Which orbitals need the T2′ condition

Example 1: thioacrolein, in the valence orbitals of 6-31G

Thioacrolein (C₃H₄S, SMILES C=CC=S, with its heavy atoms numbered from the left). Its nuclei are fixed at these points, in Å:
C1 −0.06 −2.3 0
C2 0.4 −1.046 0
C3 −0.46 0.096 0
S 0.082 1.631 0
H5 0.601 −3.149 0
H6 −1.118 −2.51 0
H7 1.462 −0.843 0
H8 −1.531 −0.088 0
We keep 22 electrons in 20 localized RHF/6-31G valence orbitals, freeze 16 core electrons and leave out everything beyond the span of the intrinsic atomic orbitals (built on a minimal ANO-RCC basis). Filled in Hartree–Fock: 1 = σ(C1–C2), 2 = πz(C1–C2), 3 = σ(C1–H5), 4 = σ(C1–H6), 5 = σ(C2–C3), 6 = σ(C2–H7), 7 = σ(C3–S), 8 = πz(C3–S), 9 = σ(C3–H8), 10 = s(S), 11 = p(S). Empty: 12 = σ*(C1–C2), 13 = πz*(C1–C2), 14 = σ*(C1–H5), 15 = σ*(C1–H6), 16 = σ*(C2–C3), 17 = σ*(C2–H7), 18 = σ*(C3–S), 19 = πz*(C3–S), 20 = σ*(C3–H8).

H is the Hamiltonian in these orbitals, defined by its integrals rounded to doubles, and E₀ is its lowest singlet energy, in this finite basis and not the continuum. Energies are in millihartree, measured from the Hartree–Fock energy, rounded to −513.32507 hartree. Hartree–Fock means the solution that our iterations reach, which need not be the lowest. Bounds are proved, rounding errors included, and other numbers are only computed. The bounds are rounded outwards, and the windows between them come from the printed numbers, as do percentages. A solve can stop short of its optimum, usually by under 0.1 millihartree, so two solves of the same program can differ slightly.

A lower bound L comes from a semidefinite program that writes H − L as a sum of squares, plus terms that vanish at this electron number and spin. The P, Q and G conditions supply the squares O†O in which O is a sum of terms a_p a_q (P), of terms a†_p a†_q (Q), or of terms a†_p a_q and a constant (G). The T2′ condition supplies (C + u)†(C + u) + (C + v)(C + v)†, whose three-body parts cancel. Here C is a sum of cubic terms a†_p a_q a_r, and u and v are sums of single annihilators. We use the doublet part of T2′, in which C has spin ½ and is a sum of terms E_pq a_r, where E_pq = a†_p↑ a_q↑ + a†_p↓ a_q↓. The dual program minimizes the energy over one- and two-electron density matrices that give the vanishing terms a zero mean and no allowed square a negative one. No real state need have these relaxed density matrices. A square's mean is a quadratic form in its coefficients, so each condition says that this form's matrix has no negative eigenvalue. To write it, we normal-order the terms with respect to Hartree–Fock, and count distinct products of spin-orbital operators as orthonormal.

An upper bound comes from a trial state, for which we try two or more choices of orbitals and starting point, suggested by a rough solve with T2′, and keep the most promising. Apart from the bound, we compute the state's second-order perturbation correction, from a random sample of its terms if there are too many to sum.

A selected-CI trial state of about 1 million determinants in localized orbitals gives E₀ ≤ −239.6, and second-order perturbation theory would lower its energy by 0.39. P, Q and G give E₀ ≥ −324.7, so the window between the bounds is 85.1 wide.

The whole T2′ matrix has rows for 20³ = 8000 index triples pqr. It gives E₀ ≥ −242.6, a window of 3.0. To see which orbitals it needs, we now allow only the triples with at least two indices in a set A, and let u and v range over all orbitals. Each round tries adding each group of orbitals to A, and keeps the change that gains most. We stop once we have 94% of the whole matrix's gain or 70% of its triples, or when only one group is left. A group's change in occupation is the sum of |occupation − Hartree–Fock occupation| over its orbitals.
group | orbitals | change in occupation in the trial state | in the relaxed density matrices of P, Q and G
σ(C1–C2) | 1, 12 | 0.040 | 0.059
πz(C1–C2) | 2, 13 | 0.176 | 0.236
C1–H bonds | 3, 4, 14, 15 | 0.087 | 0.122
σ(C2–C3) | 5, 16 | 0.045 | 0.070
σ(C2–H7) | 6, 17 | 0.045 | 0.064
σ(C3–S) | 7, 18 | 0.057 | 0.074
πz(C3–S) | 8, 19 | 0.205 | 0.272
σ(C3–H8) | 9, 20 | 0.046 | 0.065
s(S) | 10 | 0.006 | 0.010
p(S) | 11 | 0.003 | 0.018

Before trying a change, we find the lowest and the fifth-lowest eigenvalue of the enlarged T2′ matrix at the present relaxed density matrices, in thousandths. A negative eigenvalue is a violation, and any above −0.05 is shown as 0. We also find the excess pair energy: how much lower the relaxed density matrices put the mean of H's double excitations ij → ab, from occupied to empty orbitals, than the trial state does. It counts the excitations whose four indices would contain an allowed triple for the first time. We leave it out where it is negligible for every change, and altogether if the relaxed one-electron density matrix, with either none or all of the triples, is far from the trial state's.

We start with πz(C3–S), where the trial state changes the occupations most. That allows 2³ + 3·2²·18 = 224 triples and gives E₀ ≥ −324.6, a window of 85.0.

Round 1, with A = {8, 19}.
change | new triples | lowest eigenvalue | fifth | excess pair energy
σ(C1–C2) | 608 | −6.5 | −5.3 | 15.0
πz(C1–C2) | 608 | −16.4 | −13.5 | 25.1
C1–H bonds | 1504 | −13.8 | −11.0 | 18.5
σ(C2–C3) | 608 | −8.8 | −7.2 | 15.6
σ(C2–H7) | 608 | −8.5 | −6.6 | 9.3
σ(C3–S) | 608 | −8.0 | −6.5 | 8.2
σ(C3–H8) | 608 | −9.9 | −8.2 | 8.0
s(S) | 262 | −1.4 | −0.8 | 0.9
p(S) | 262 | −2.3 | −0.5 | 0.9
Gains (here and below, from the unrounded bounds), largest first: C1–H bonds 11.3, πz(C1–C2) 9.7, σ(C3–H8) 5.7, σ(C2–C3) 5.4, σ(C3–S) 4.1, σ(C2–H7) 3.5, σ(C1–C2) 3.3, s(S) 0.36, p(S) 0.22.
We add C1–H bonds, which allows 6³ + 3·6²·14 = 1728 triples and gives E₀ ≥ −313.3, a window of 73.7.

Round 2, with A = {3, 4, 8, 14, 15, 19}.
change | new triples | lowest eigenvalue | fifth | excess pair energy
σ(C1–C2) | 1088 | −7.7 | −6.8 | 13.1
πz(C1–C2) | 1088 | −14.8 | −12.8 | 19.8
σ(C2–C3) | 1088 | −10.3 | −8.4 | 17.7
σ(C2–H7) | 1088 | −13.5 | −8.2 | 11.7
σ(C3–S) | 1088 | −8.8 | −6.9 | 8.6
σ(C3–H8) | 1088 | −13.6 | −8.4 | 8.3
s(S) | 526 | −1.6 | −1.0 | 1.0
p(S) | 526 | −3.1 | −1.6 | 1.0
Gains, largest first: πz(C1–C2) 16.4, σ(C2–C3) 9.7, σ(C1–C2) 9.4, σ(C2–H7) 7.4, σ(C3–H8) 7.3, σ(C3–S) 5.4, s(S) 0.62, p(S) 0.58.
We add πz(C1–C2), which allows 8³ + 3·8²·12 = 2816 triples and gives E₀ ≥ −296.9, a window of 57.3.

Round 3, with A = {2–4, 8, 13–15, 19}.
change | new triples | lowest eigenvalue | fifth | excess pair energy
σ(C1–C2) | 1184 | −8.5 | −6.6 | 7.2
σ(C2–C3) | 1184 | −8.9 | −7.0 | 11.1
σ(C2–H7) | 1184 | −10.1 | −6.7 | 6.5
σ(C3–S) | 1184 | −7.1 | −5.6 | 6.5
σ(C3–H8) | 1184 | −10.0 | −6.5 | 5.8
s(S) | 586 | −1.4 | −1.0 | 0.7
p(S) | 586 | −3.7 | −1.9 | 0.7
Gains, largest first: σ(C2–C3) 11.4, σ(C1–C2) 10.7, σ(C2–H7) 9.5, σ(C3–H8) 8.3, σ(C3–S) 6.6, p(S) 1.2, s(S) 0.84.
We add σ(C2–C3), which allows 10³ + 3·10²·10 = 4000 triples and gives E₀ ≥ −285.5, a window of 45.9.

Round 4, with A = {2–5, 8, 13–16, 19}.
change | new triples | lowest eigenvalue | fifth | excess pair energy
σ(C1–C2) | 1184 | −8.9 | −6.4 | 7.4
σ(C2–H7) | 1184 | −10.0 | −7.5 | 7.1
σ(C3–S) | 1184 | −10.0 | −6.3 | 8.0
σ(C3–H8) | 1184 | −11.2 | −8.5 | 6.8
s(S) | 598 | −1.9 | −1.1 | 1.2
p(S) | 598 | −3.3 | −2.4 | 1.3
Gains, largest first: σ(C1–C2) 13.2, σ(C2–H7) 12.8, σ(C3–H8) 12.3, σ(C3–S) 10.5, p(S) 1.6, s(S) 1.5.
We add σ(C1–C2), which allows 12³ + 3·12²·8 = 5184 triples and gives E₀ ≥ −272.3, a window of 32.7.

Round 5, with A = {1–5, 8, 12–16, 19}.
change | new triples | lowest eigenvalue | fifth | excess pair energy
σ(C2–H7) | 1088 | −6.6 | −5.0 | 3.1
σ(C3–S) | 1088 | −9.5 | −6.1 | 7.4
σ(C3–H8) | 1088 | −10.4 | −8.1 | 6.4
s(S) | 562 | −1.8 | −0.9 | 1.2
p(S) | 562 | −3.4 | −2.0 | 1.2
Gains, largest first: σ(C3–H8) 12.5, σ(C2–H7) 10.6, σ(C3–S) 10.2, p(S) 1.6, s(S) 1.5.
We add σ(C3–H8), which allows 14³ + 3·14²·6 = 6272 triples and gives E₀ ≥ −259.8, a window of 20.2.

So 78% of the triples gain 64.9 of the possible 82.1, or 79%.

Example 2: thioacrolein with its H5–C1–C2–C3 dihedral at 130°, in 6-31G

The definitions and methods carry over from above, with every symbol now referring to this example.

Thioacrolein (C₃H₄S, SMILES C=CC=S, with its heavy atoms numbered from the left), turned about its C1–C2 bond so that the dihedral H5–C1–C2–C3 is 130° (from 180°). Its nuclei are fixed at these points, in Å:
C1 0.127 −0.079 −2.296
C2 0.164 0.378 −1.042
C3 −0.121 −0.444 0.093
S −0.081 0.094 1.628
H5 −0.415 0.433 −3.072
H6 0.642 −0.983 −2.58
H7 0.417 1.409 −0.832
H8 −0.377 −1.483 −0.098
We keep 22 electrons in 40 localized RHF/6-31G orbitals, and freeze 16 core electrons. Filled in Hartree–Fock: 1 = σ(C1–C2), 2 = π(C1–C2), 3 = σ(C1–H5), 4 = σ(C1–H6), 5 = σ(C2–C3), 6 = σ(C2–H7), 7 = σ(C3–S), 8 = π(C3–S), 9 = σ(C3–H8), 10 = s(S), 11 = p(S). Empty: 12 = σ*(C1–C2), 13 = π*(C1–C2), 14 = σ*(C1–H5), 15 = σ*(C1–H6), 16 = σ*(C2–C3), 17 = σ*(C2–H7), 18 = σ*(C3–S), 19 = π*(C3–S), 20 = σ*(C3–H8). Outer (empty, and beyond the valence shells): 21–24 = s, px, py, pz on C1; 25–28 = s, px, py, pz on C2; 29–32 = s, px, py, pz on C3; 33–36 = s, px, py, pz on S; 37 = s on H5; 38 = s on H6; 39 = s on H7; 40 = s on H8.

Energies are in millihartree, measured from the Hartree–Fock energy, rounded to −513.27379 hartree.

A selected-CI trial state of about 1 million determinants in localized orbitals gives E₀ ≤ −363.2, and second-order perturbation theory would lower its energy by 15.8. P, Q and G give E₀ ≥ −519.1, so the window between the bounds is 155.9 wide.

The whole T2′ matrix has rows for 40³ = 64000 index triples pqr. It gives E₀ ≥ −383.3, a window of 20.1. To see which orbitals it needs, we now allow only the triples with at least two indices in a set A, and let u and v range over all orbitals.
group | orbitals | change in occupation in the trial state | in the relaxed density matrices of P, Q and G
σ(C1–C2) | 1, 12 | 0.043 | 0.068
π(C1–C2) | 2, 13 | 0.253 | 0.420
C–H bonds | 3, 4, 6, 9, 14, 15, 17, 20 | 0.200 | 0.337
σ(C2–C3) | 5, 16 | 0.052 | 0.092
σ(C3–S) | 7, 18 | 0.060 | 0.090
π(C3–S) | 8, 19 | 0.221 | 0.350
filled(S) | 10, 11 | 0.032 | 0.116
outer(C) | 21–32 | 0.039 | 0.080
outer(S) | 33–36 | 0.026 | 0.054
outer(H) | 37–40 | 0.010 | 0.019

Round 1, with A empty.
change | new triples | lowest eigenvalue | fifth | excess pair energy
σ(C1–C2) | 464 | −3.1 | −2.1 | 17.1
π(C1–C2) | 464 | −0.4 | 0 | 19.6
C–H bonds | 6656 | −12.5 | −9.9 | 53.5
σ(C2–C3) | 464 | −1.8 | −0.8 | 20.3
σ(C3–S) | 464 | −2.7 | −1.4 | 16.2
π(C3–S) | 464 | −0.2 | 0 | 17.2
filled(S) | 464 | −0.5 | 0 | 10.7
outer(C) | 13824 | −0.7 | −0.5 | 18.0
outer(S) | 1792 | −1.4 | −0.6 | 7.9
outer(H) | 1792 | 0 | 0 | 2.1
Gains (here and below, from the unrounded bounds), largest first: C–H bonds 9.1, σ(C1–C2) 0.32, outer(S) 0.18, σ(C3–S) 0.17, outer(C) 0.12, σ(C2–C3) 0.04, π(C1–C2) 0.00, π(C3–S) 0.00, filled(S) 0.00, outer(H) 0.00.
We add C–H bonds, which allows 8³ + 3·8²·32 = 6656 triples and gives E₀ ≥ −510.0, a window of 146.8.

Round 2, with A = {3, 4, 6, 9, 14, 15, 17, 20}.
change | new triples | lowest eigenvalue | fifth | excess pair energy
σ(C1–C2) | 3344 | −9.4 | −6.8 | 21.7
π(C1–C2) | 3344 | −14.1 | −9.4 | 23.3
σ(C2–C3) | 3344 | −11.0 | −8.0 | 29.3
σ(C3–S) | 3344 | −9.5 | −7.3 | 20.8
π(C3–S) | 3344 | −13.1 | −8.6 | 21.8
filled(S) | 3344 | −6.0 | −3.7 | 14.0
outer(C) | 25344 | −7.8 | −6.2 | 22.2
outer(S) | 7168 | −4.2 | −2.4 | 9.5
outer(H) | 7168 | −2.1 | −1.4 | 1.6
Gains, largest first: outer(C) 16.4, π(C1–C2) 15.7, σ(C1–C2) 12.1, σ(C2–C3) 11.4, π(C3–S) 7.9, σ(C3–S) 6.0, outer(H) 3.0, filled(S) 2.9, outer(S) 2.1.
We add outer(C), which allows 20³ + 3·20²·20 = 32000 triples and gives E₀ ≥ −493.6, a window of 130.4.

Round 3, with A = {3, 4, 6, 9, 14, 15, 17, 20–32}.
change | new triples | lowest eigenvalue | fifth | excess pair energy
σ(C1–C2) | 4784 | −10.1 | −6.8 | 17.0
π(C1–C2) | 4784 | −14.3 | −10.2 | 20.1
σ(C2–C3) | 4784 | −12.2 | −8.0 | 25.7
σ(C3–S) | 4784 | −10.5 | −7.4 | 20.6
π(C3–S) | 4784 | −13.7 | −8.9 | 21.2
filled(S) | 4784 | −6.4 | −4.6 | 14.4
outer(S) | 9472 | −5.7 | −2.9 | 11.2
outer(H) | 9472 | −1.6 | −1.3 | 1.5
Gains, largest first: π(C1–C2) 20.7, σ(C2–C3) 17.8, σ(C1–C2) 16.2, π(C3–S) 14.3, σ(C3–S) 11.3, filled(S) 5.8, outer(S) 4.7, outer(H) 4.2.
We add π(C1–C2), which allows 22³ + 3·22²·18 = 36784 triples and gives E₀ ≥ −472.9, a window of 109.7.

Round 4, with A = {2–4, 6, 9, 13–15, 17, 20–32}.
change | new triples | lowest eigenvalue | fifth | excess pair energy
σ(C1–C2) | 4688 | −12.7 | −8.0 | 12.3
σ(C2–C3) | 4688 | −14.8 | −9.0 | 22.2
σ(C3–S) | 4688 | −11.9 | −7.7 | 20.4
π(C3–S) | 4688 | −14.5 | −10.7 | 21.3
filled(S) | 4688 | −6.8 | −5.2 | 14.5
outer(S) | 9184 | −6.7 | −3.5 | 11.4
outer(H) | 9184 | −1.9 | −1.2 | 1.2
Gains, largest first: σ(C2–C3) 22.7, π(C3–S) 19.4, σ(C1–C2) 18.5, σ(C3–S) 14.1, filled(S) 7.2, outer(S) 5.8, outer(H) 4.1.
We add σ(C2–C3), which allows 24³ + 3·24²·16 = 41472 triples and gives E₀ ≥ −450.2, a window of 87.0.

Round 5, with A = {2–6, 9, 13–17, 20–32}.
change | new triples | lowest eigenvalue | fifth | excess pair energy
σ(C1–C2) | 4496 | −9.7 | −5.9 | 6.8
σ(C3–S) | 4496 | −9.3 | −6.7 | 15.8
π(C3–S) | 4496 | −13.6 | −9.6 | 14.4
filled(S) | 4496 | −7.4 | −5.1 | 14.7
outer(S) | 8704 | −6.7 | −3.9 | 11.4
outer(H) | 8704 | −2.0 | −1.1 | 0.8
Gains, largest first: π(C3–S) 18.5, σ(C1–C2) 16.2, σ(C3–S) 14.5, filled(S) 9.2, outer(S) 7.4, outer(H) 4.2.
We add π(C3–S), which allows 26³ + 3·26²·14 = 45968 triples and gives E₀ ≥ −431.7, a window of 68.5.

So 72% of the triples gain 87.4 of the possible 135.8, or 64%.

Example 3: ethenethiol with its C1–C2 bond stretched to 1.50 Å, in the valence orbitals of 6-31G

The definitions and methods carry over from above, with every symbol now referring to this example.

Ethenethiol (C₂H₄S, SMILES C=CS, with its heavy atoms numbered from the left), with its C1–C2 bond stretched from 1.32 to 1.50 Å. Its nuclei are fixed at these points, in Å:
C1 0.351 −1.754 0
C2 −0.537 −0.544 0
S 0.004 1.123 0
H4 1.426 −1.678 0
H5 −0.066 −2.745 0
H6 −1.613 −0.606 0
H7 1.309 0.856 0
We keep 18 electrons in 16 localized RHF/6-31G valence orbitals, freeze 14 core electrons and leave out everything beyond the span of the intrinsic atomic orbitals (built on a minimal ANO-RCC basis). Filled in Hartree–Fock: 1 = σ(C1–C2), 2 = π(C1–C2), 3 = σ(C1–H4), 4 = σ(C1–H5), 5 = σ(C2–S), 6 = σ(C2–H6), 7 = sp(S), 8 = p(S), 9 = σ(S–H7). Empty: 10 = σ*(C1–C2), 11 = π*(C1–C2), 12 = σ*(C1–H4), 13 = σ*(C1–H5), 14 = σ*(C2–S), 15 = σ*(C2–H6), 16 = σ*(S–H7).

Energies are in millihartree, measured from the Hartree–Fock energy, rounded to −475.44039 hartree.

A selected-CI trial state of about 1 million determinants in localized orbitals gives E₀ ≤ −186.6, and second-order perturbation theory would lower its energy by 0.02. P, Q and G give E₀ ≥ −238.4, so the window between the bounds is 51.8 wide.

The whole T2′ matrix has rows for 16³ = 4096 index triples pqr. It gives E₀ ≥ −188.1, a window of 1.5. To see which orbitals it needs, we now allow only the triples with all three indices in a set A, and let u and v range over all orbitals. Each round tries adding each group of orbitals to A, and also loosening the rule so that a triple needs one index fewer in A, and keeps the change that gains most per new triple.
group | orbitals | change in occupation in the trial state | in the relaxed density matrices of P, Q and G
σ(C1–C2) | 1, 10 | 0.062 | 0.079
π(C1–C2) | 2, 11 | 0.237 | 0.279
σ(C1–H4) | 3, 12 | 0.044 | 0.061
σ(C1–H5) | 4, 13 | 0.044 | 0.061
σ(C2–S) | 5, 14 | 0.062 | 0.082
σ(C2–H6) | 6, 15 | 0.045 | 0.064
sp(S) | 7 | 0.009 | 0.013
p(S) | 8 | 0.009 | 0.020
σ(S–H7) | 9, 16 | 0.057 | 0.067

We start with σ(C1–C2) and π(C1–C2), where the trial state changes the occupations most. That allows 4³ = 64 triples and gives E₀ ≥ −237.9, a window of 51.3.

Round 1, with A = {1, 2, 10, 11}.
change | new triples | lowest eigenvalue | fifth | excess pair energy
σ(C1–H4) | 152 | −7.3 | −4.4 | 11.3
σ(C1–H5) | 152 | −7.1 | −4.1 | 11.2
σ(C2–S) | 152 | −5.0 | −3.4 | 10.8
σ(C2–H6) | 152 | −7.9 | −4.9 | 11.0
sp(S) | 61 | −0.4 | −0.1 | 0.3
p(S) | 61 | −1.6 | −0.9 | 0.7
σ(S–H7) | 152 | −2.4 | −1.3 | 1.7
looser rule | 576 | −10.2 | −8.2 | 16.2
Gains (here and below, from the unrounded bounds), largest first: looser rule 6.7, σ(C2–H6) 2.7, σ(C1–H4) 2.4, σ(C1–H5) 2.3, σ(C2–S) 1.3, σ(S–H7) 0.23, p(S) 0.13, sp(S) 0.06.
We add σ(C2–H6), which allows 6³ = 216 triples and gives E₀ ≥ −235.2, a window of 48.6.

Round 2, with A = {1, 2, 6, 10, 11, 15}.
change | new triples | lowest eigenvalue | fifth | excess pair energy
σ(C1–H4) | 296 | −10.6 | −6.5 | 11.0
σ(C1–H5) | 296 | −9.6 | −5.9 | 11.5
σ(C2–S) | 296 | −14.5 | −9.5 | 9.2
sp(S) | 127 | −1.4 | −0.6 | 0.5
p(S) | 127 | −2.5 | −1.8 | 0.9
σ(S–H7) | 296 | −5.7 | −3.7 | 2.2
looser rule | 1080 | −15.7 | −11.7 | 13.6
Gains, largest first: looser rule 14.4, σ(C2–S) 9.4, σ(C1–H4) 4.5, σ(C1–H5) 4.0, σ(S–H7) 0.91, p(S) 0.55, sp(S) 0.34.
We add σ(C2–S), which allows 8³ = 512 triples and gives E₀ ≥ −225.7, a window of 39.1.

Round 3, with A = {1, 2, 5, 6, 10, 11, 14, 15}.
change | new triples | lowest eigenvalue | fifth | excess pair energy
σ(C1–H4) | 488 | −14.2 | −8.1 | 10.7
σ(C1–H5) | 488 | −13.7 | −7.9 | 10.7
sp(S) | 217 | −2.2 | −1.2 | 1.6
p(S) | 217 | −2.7 | −1.9 | 1.7
σ(S–H7) | 488 | −10.3 | −6.2 | 3.4
looser rule | 1536 | −14.1 | −12.6 | 11.4
Gains, largest first: looser rule 14.2, σ(C1–H4) 6.9, σ(C1–H5) 6.8, σ(S–H7) 3.6, sp(S) 1.3, p(S) 1.2.
We add σ(C1–H4), which allows 10³ = 1000 triples and gives E₀ ≥ −218.8, a window of 32.2.

Round 4, with A = {1–3, 5, 6, 10–12, 14, 15}.
change | new triples | lowest eigenvalue | fifth | excess pair energy
σ(C1–H5) | 728 | −18.9 | −11.6 | 6.7
sp(S) | 331 | −2.4 | −1.5 | 1.6
p(S) | 331 | −3.0 | −2.4 | 1.7
σ(S–H7) | 728 | −14.3 | −7.5 | 3.5
looser rule | 1800 | −15.7 | −11.7 | 7.4
Gains, largest first: looser rule 18.2, σ(C1–H5) 17.1, σ(S–H7) 4.7, p(S) 1.8, sp(S) 1.7.
We add σ(C1–H5), which allows 12³ = 1728 triples and gives E₀ ≥ −201.7, a window of 15.1.

Round 5, with A = {1–6, 10–15}.
change | new triples | lowest eigenvalue | fifth | excess pair energy
sp(S) | 469 | −2.5 | −1.7 | 1.4
p(S) | 469 | −3.5 | −2.2 | 1.4
σ(S–H7) | 1016 | −17.1 | −7.9 | 3.3
looser rule | 1728 | −10.0 | −6.2 | 3.5
Gains, largest first: looser rule 8.7, σ(S–H7) 5.9, p(S) 2.6, sp(S) 2.1.
We add σ(S–H7), which allows 14³ = 2744 triples and gives E₀ ≥ −195.8, a window of 9.2.

Round 6, with A = {1–6, 9–16}.
change | new triples | lowest eigenvalue | fifth | excess pair energy
sp(S) | 631 | −3.0 | −2.0 | 1.4
p(S) | 631 | −4.6 | −2.2 | 1.3
looser rule | 1176 | −6.1 | −3.5 | 2.3
Gains, largest first: looser rule 7.2, sp(S) 4.1, p(S) 3.9.
We add sp(S), which allows 15³ = 3375 triples and gives E₀ ≥ −191.8, a window of 5.2.

So 82% of the triples gain 46.6 of the possible 50.3, or 93%.

Example 4: thiirane with its C2–H6 and C2–H7 bonds stretched to 1.25 Å, in the valence orbitals of 6-31G

The definitions and methods carry over from above, with every symbol now referring to this example.

Thiirane (C₂H₄S, SMILES C1CS1, with its heavy atoms numbered from the left), with its C2–H6 and C2–H7 bonds stretched from 1.08 to 1.25 Å. Its nuclei are fixed at these points, in Å:
C1 −0.766 0.763 0
C2 0.713 0.804 0
S 0.018 −0.856 0
H4 −1.293 1.017 −0.91
H5 −1.293 1.017 0.91
H6 1.306 1.129 1.052
H7 1.306 1.129 −1.052
We keep 18 electrons in 16 localized RHF/6-31G valence orbitals, freeze 14 core electrons and leave out everything beyond the span of the intrinsic atomic orbitals (built on a minimal ANO-RCC basis). Filled in Hartree–Fock: 1 = σ(C1–C2), 2 = σ(C1–S), 3 = σ(C1–H4), 4 = σ(C1–H5), 5 = σ(C2–S), 6 = σ(C2–H6), 7 = σ(C2–H7), 8 = s(S), 9 = p(S). Empty: 10 = σ*(C1–C2), 11 = σ*(C1–S), 12 = σ*(C1–H4), 13 = σ*(C1–H5), 14 = σ*(C2–S), 15 = σ*(C2–H6), 16 = σ*(C2–H7).

Energies are in millihartree, measured from the Hartree–Fock energy, rounded to −475.43698 hartree.

A selected-CI trial state of about 500,000 determinants in localized orbitals gives E₀ ≤ −176.8, and second-order perturbation theory would lower its energy by 0.12. P, Q and G give E₀ ≥ −234.2, so the window between the bounds is 57.4 wide.

The whole T2′ matrix has rows for 16³ = 4096 index triples pqr. It gives E₀ ≥ −178.5, a window of 1.7. To see which orbitals it needs, we now allow only the triples with at least two indices in a set A, and let u and v range over all orbitals. Each round tries adding each group of orbitals to A, and keeps the change that gains most. Where two tries are the same up to symmetry, we may solve just one.
group | orbitals | change in occupation in the trial state | in the relaxed density matrices of P, Q and G
σ(C1–C2) | 1, 10 | 0.059 | 0.084
σ(C1–S) | 2, 11 | 0.083 | 0.108
σ(C1–H4) | 3, 12 | 0.045 | 0.062
σ(C1–H5) | 4, 13 | 0.045 | 0.062
σ(C2–S) | 5, 14 | 0.086 | 0.113
σ(C2–H6) | 6, 15 | 0.071 | 0.089
σ(C2–H7) | 7, 16 | 0.071 | 0.089
s(S) | 8 | 0.009 | 0.013
p(S) | 9 | 0.004 | 0.012

Round 1, with A empty.
change | new triples | lowest eigenvalue | fifth | excess pair energy
σ(C1–C2) | 176 | −5.1 | −3.7 | 12.5
σ(C1–S) | 176 | −3.5 | −2.3 | 9.5
σ(C1–H4) | 176 | −6.3 | −3.5 | 6.0
σ(C1–H5) | 176 | −6.3 | −3.5 | 6.0
σ(C2–S) | 176 | −3.6 | −2.7 | 10.0
σ(C2–H6) | 176 | −8.6 | −4.5 | 6.2
σ(C2–H7) | 176 | −8.6 | −4.5 | 6.2
s(S) | 46 | 0 | 0 | 1.2
p(S) | 46 | 0 | 0 | 0.8
Gains (here and below, from the unrounded bounds), largest first: σ(C2–H6) 2.3, σ(C2–H7) 2.3, σ(C1–H4) 2.1, σ(C1–H5) 2.1, σ(C1–C2) 1.6, σ(C2–S) 0.43, σ(C1–S) 0.38, s(S) 0.03, p(S) 0.03.
We add σ(C2–H6), which allows 2³ + 3·2²·14 = 176 triples and gives E₀ ≥ −231.8, a window of 55.0.

Round 2, with A = {6, 15}.
change | new triples | lowest eigenvalue | fifth | excess pair energy
σ(C1–C2) | 464 | −13.0 | −9.5 | 17.8
σ(C1–S) | 464 | −5.5 | −4.2 | 10.4
σ(C1–H4) | 464 | −9.0 | −5.0 | 7.3
σ(C1–H5) | 464 | −8.5 | −5.0 | 7.0
σ(C2–S) | 464 | −11.7 | −8.3 | 14.8
σ(C2–H7) | 464 | −14.1 | −11.2 | 11.7
s(S) | 202 | −1.2 | −0.7 | 1.7
p(S) | 202 | −2.1 | −1.3 | 1.5
Gains, largest first: σ(C2–H7) 8.2, σ(C1–C2) 7.7, σ(C2–S) 5.4, σ(C1–H4) 3.4, σ(C1–H5) 3.3, σ(C1–S) 1.7, p(S) 0.45, s(S) 0.25.
We add σ(C2–H7), which allows 4³ + 3·4²·12 = 640 triples and gives E₀ ≥ −223.6, a window of 46.8.

Round 3, with A = {6, 7, 15, 16}.
change | new triples | lowest eigenvalue | fifth | excess pair energy
σ(C1–C2) | 656 | −8.5 | −6.9 | 11.5
σ(C1–S) | 656 | −7.1 | −5.9 | 10.8
σ(C1–H4) | 656 | −11.1 | −5.7 | 7.6
σ(C1–H5) | 656 | −11.1 | −5.7 | 7.6
σ(C2–S) | 656 | −8.4 | −6.1 | 9.7
s(S) | 310 | −1.3 | −0.9 | 1.8
p(S) | 310 | −2.4 | −1.7 | 2.2
Gains, largest first: σ(C1–C2) 8.5, σ(C2–S) 6.7, σ(C1–H4) 4.5, σ(C1–H5) 4.5, σ(C1–S) 3.4, p(S) 1.0, s(S) 0.55.
We add σ(C1–C2), which allows 6³ + 3·6²·10 = 1296 triples and gives E₀ ≥ −215.0, a window of 38.2.

Round 4, with A = {1, 6, 7, 10, 15, 16}.
change | new triples | lowest eigenvalue | fifth | excess pair energy
σ(C1–S) | 752 | −10.5 | −8.5 | 12.7
σ(C1–H4) | 752 | −12.7 | −9.5 | 11.1
σ(C1–H5) | 752 | −12.7 | −9.5 | 11.1
σ(C2–S) | 752 | −8.5 | −6.4 | 6.4
s(S) | 370 | −1.7 | −1.2 | 1.9
p(S) | 370 | −2.2 | −1.8 | 1.7
Gains, largest first: σ(C1–H4) 9.4, σ(C1–H5) 9.4, σ(C2–S) 9.0, σ(C1–S) 8.7, s(S) 1.3, p(S) 1.3.
We add σ(C1–H4), which allows 8³ + 3·8²·8 = 2048 triples and gives E₀ ≥ −205.7, a window of 28.9.

Round 5, with A = {1, 3, 6, 7, 10, 12, 15, 16}.
change | new triples | lowest eigenvalue | fifth | excess pair energy
σ(C1–S) | 752 | −8.7 | −6.9 | 7.3
σ(C1–H5) | 752 | −8.4 | −6.2 | 4.9
σ(C2–S) | 752 | −8.7 | −6.2 | 5.8
s(S) | 382 | −1.7 | −1.2 | 1.8
p(S) | 382 | −2.3 | −1.9 | 2.0
Gains, largest first: σ(C1–S) 10.1, σ(C2–S) 9.5, σ(C1–H5) 9.0, p(S) 1.7, s(S) 1.6.
We add σ(C1–S), which allows 10³ + 3·10²·6 = 2800 triples and gives E₀ ≥ −195.6, a window of 18.8.

Round 6, with A = {1–3, 6, 7, 10–12, 15, 16}.
change | new triples | lowest eigenvalue | fifth | excess pair energy
σ(C1–H5) | 656 | −6.0 | −4.4 | 2.4
σ(C2–S) | 656 | −6.6 | −3.8 | 3.3
s(S) | 346 | −2.0 | −1.0 | 1.1
p(S) | 346 | −1.8 | −1.3 | 1.0
Gains, largest first: σ(C2–S) 9.7, σ(C1–H5) 8.0, s(S) 1.8, p(S) 1.4.
We add σ(C2–S), which allows 12³ + 3·12²·4 = 3456 triples and gives E₀ ≥ −185.8, a window of 9.0.

So 84% of the triples gain 48.4 of the possible 55.7, or 87%.

Example 5: thioformaldehyde, in 6-31G

The definitions and methods carry over from above, with every symbol now referring to this example.

Thioformaldehyde (CH₂S, SMILES C=S). Its nuclei are fixed at these points, in Å:
C 0 0 1.023
S 0 0 −0.582
H3 0 −0.922 1.59
H4 0 0.922 1.59
We keep 12 electrons in 20 localized RHF/6-31G orbitals, and freeze 12 core electrons. Filled in Hartree–Fock: 1 = σ(C–S), 2 = πx(C–S), 3 = σ(C–H3), 4 = σ(C–H4), 5 = s(S), 6 = py(S). Empty: 7 = σ*(C–S), 8 = πx*(C–S), 9 = σ*(C–H3), 10 = σ*(C–H4). Outer (empty, and beyond the valence shells): 11–14 = s, px, py, pz on C; 15–18 = s, px, py, pz on S; 19 = s on H3; 20 = s on H4.

Energies are in millihartree, measured from the Hartree–Fock energy, rounded to −436.45633 hartree.

A selected-CI trial state of about 500,000 determinants in localized orbitals gives E₀ ≤ −173.3, and second-order perturbation theory would lower its energy by 0.30. P, Q and G give E₀ ≥ −222.2, so the window between the bounds is 48.9 wide.

The whole T2′ matrix has rows for 20³ = 8000 index triples pqr. It gives E₀ ≥ −175.0, a window of 1.7. To see which orbitals it needs, we now allow only the triples with all three indices in a set A, and let u and v range over all orbitals. Each round tries adding each group of orbitals to A, and also loosening the rule so that a triple needs one index fewer in A, and keeps the change that gains most per new triple. Where two tries are the same up to symmetry, we may solve just one.
group | orbitals | change in occupation in the trial state | in the relaxed density matrices of P, Q and G
σ(C–S) | 1, 7 | 0.063 | 0.078
πx(C–S) | 2, 8 | 0.221 | 0.262
σ(C–H3) | 3, 9 | 0.052 | 0.073
σ(C–H4) | 4, 10 | 0.052 | 0.073
filled(S) | 5, 6 | 0.037 | 0.079
outer(C) | 11–14 | 0.016 | 0.026
outer(S) | 15–18 | 0.029 | 0.049
outer(H3) | 19 | 0.003 | 0.004
outer(H4) | 20 | 0.003 | 0.004

We start with σ(C–S) and πx(C–S), where the trial state changes the occupations most. That allows 4³ = 64 triples and gives E₀ ≥ −222.2, a window of 48.9.

Round 1, with A = {1, 2, 7, 8}.
change | new triples | lowest eigenvalue | fifth | excess pair energy
σ(C–H3) | 152 | −4.3 | −2.2 | 10.7
σ(C–H4) | 152 | −4.3 | −2.2 | 10.7
filled(S) | 152 | −4.1 | −1.8 | 9.7
outer(C) | 448 | −1.6 | −0.8 | 3.7
outer(S) | 448 | −2.9 | −1.8 | 6.1
outer(H3) | 61 | −0.2 | 0 | 0.1
outer(H4) | 61 | −0.2 | 0 | 0.1
looser rule | 768 | −9.3 | −5.8 | 16.3
Gains (here and below, from the unrounded bounds), largest first: looser rule 3.7, filled(S) 0.78, outer(S) 0.72, σ(C–H3) 0.53, σ(C–H4) 0.53, outer(C) 0.22, outer(H3) 0.01, outer(H4) 0.01.
We add filled(S), which allows 6³ = 216 triples and gives E₀ ≥ −221.4, a window of 48.1.

Round 2, with A = {1, 2, 5–8}.
change | new triples | lowest eigenvalue | fifth | excess pair energy
σ(C–H3) | 296 | −8.1 | −5.3 | 10.0
σ(C–H4) | 296 | −8.1 | −5.3 | 10.0
outer(C) | 784 | −2.5 | −1.5 | 4.4
outer(S) | 784 | −10.2 | −6.3 | 7.9
outer(H3) | 127 | −0.2 | −0.1 | 0.1
outer(H4) | 127 | −0.2 | −0.1 | 0.1
looser rule | 1512 | −12.3 | −8.4 | 16.2
Gains, largest first: looser rule 13.7, outer(S) 6.8, σ(C–H3) 2.3, σ(C–H4) 2.3, outer(C) 1.3, outer(H3) 0.05, outer(H4) 0.05.
We loosen the rule to at least two indices in A, which allows 6³ + 3·6²·14 = 1728 triples and gives E₀ ≥ −207.8, a window of 34.5.

Round 3, with A = {1, 2, 5–8}.
change | new triples | lowest eigenvalue | fifth | excess pair energy
σ(C–H3) | 1088 | −10.7 | −6.3 | 9.1
σ(C–H4) | 1088 | −10.7 | −6.3 | 9.1
outer(C) | 2272 | −3.8 | −2.8 | 4.9
outer(S) | 2272 | −4.8 | −2.9 | 1.5
outer(H3) | 526 | −1.0 | −0.5 | 0.4
outer(H4) | 526 | −1.0 | −0.5 | 0.4
looser rule | 3528 | −11.5 | −7.5 | 6.9
Gains, largest first: looser rule 21.0, σ(C–H3) 12.4, σ(C–H4) 12.4, outer(S) 6.9, outer(C) 6.8, outer(H3) 0.74, outer(H4) 0.74.
We add σ(C–H3), which allows 8³ + 3·8²·12 = 2816 triples and gives E₀ ≥ −195.4, a window of 22.1.

Round 4, with A = {1–3, 5–9}.
change | new triples | lowest eigenvalue | fifth | excess pair energy
σ(C–H4) | 1184 | −7.2 | −4.3 | 6.1
outer(C) | 2368 | −3.4 | −1.9 | 2.9
outer(S) | 2368 | −4.1 | −2.2 | 0.8
outer(H3) | 586 | −1.1 | −0.5 | 0.1
outer(H4) | 586 | −0.9 | −0.5 | 0.4
looser rule | 3456 | −6.6 | −4.4 | 3.1
Gains, largest first: looser rule 16.2, σ(C–H4) 13.5, outer(C) 6.7, outer(S) 6.4, outer(H3) 1.1, outer(H4) 1.0.
We add σ(C–H4), which allows 10³ + 3·10²·10 = 4000 triples and gives E₀ ≥ −181.9, a window of 8.6.

Round 5, with A = {1–10}.
change | new triples | lowest eigenvalue | fifth
outer(C) | 2272 | −1.3 | −0.9
outer(S) | 2272 | −3.4 | −1.5
outer(H3) | 598 | −1.0 | −0.2
outer(H4) | 598 | −1.0 | −0.2
looser rule | 3000 | −3.3 | −1.8
Gains, largest first: looser rule 6.8, outer(S) 4.5, outer(C) 3.3, outer(H3) 0.80, outer(H4) 0.80.
We loosen the rule to at least one index in A, which allows 20³ − 10³ = 7000 triples and gives E₀ ≥ −175.2, a window of 1.9.

So 88% of the triples gain 47.0 of the possible 47.2, or 100%.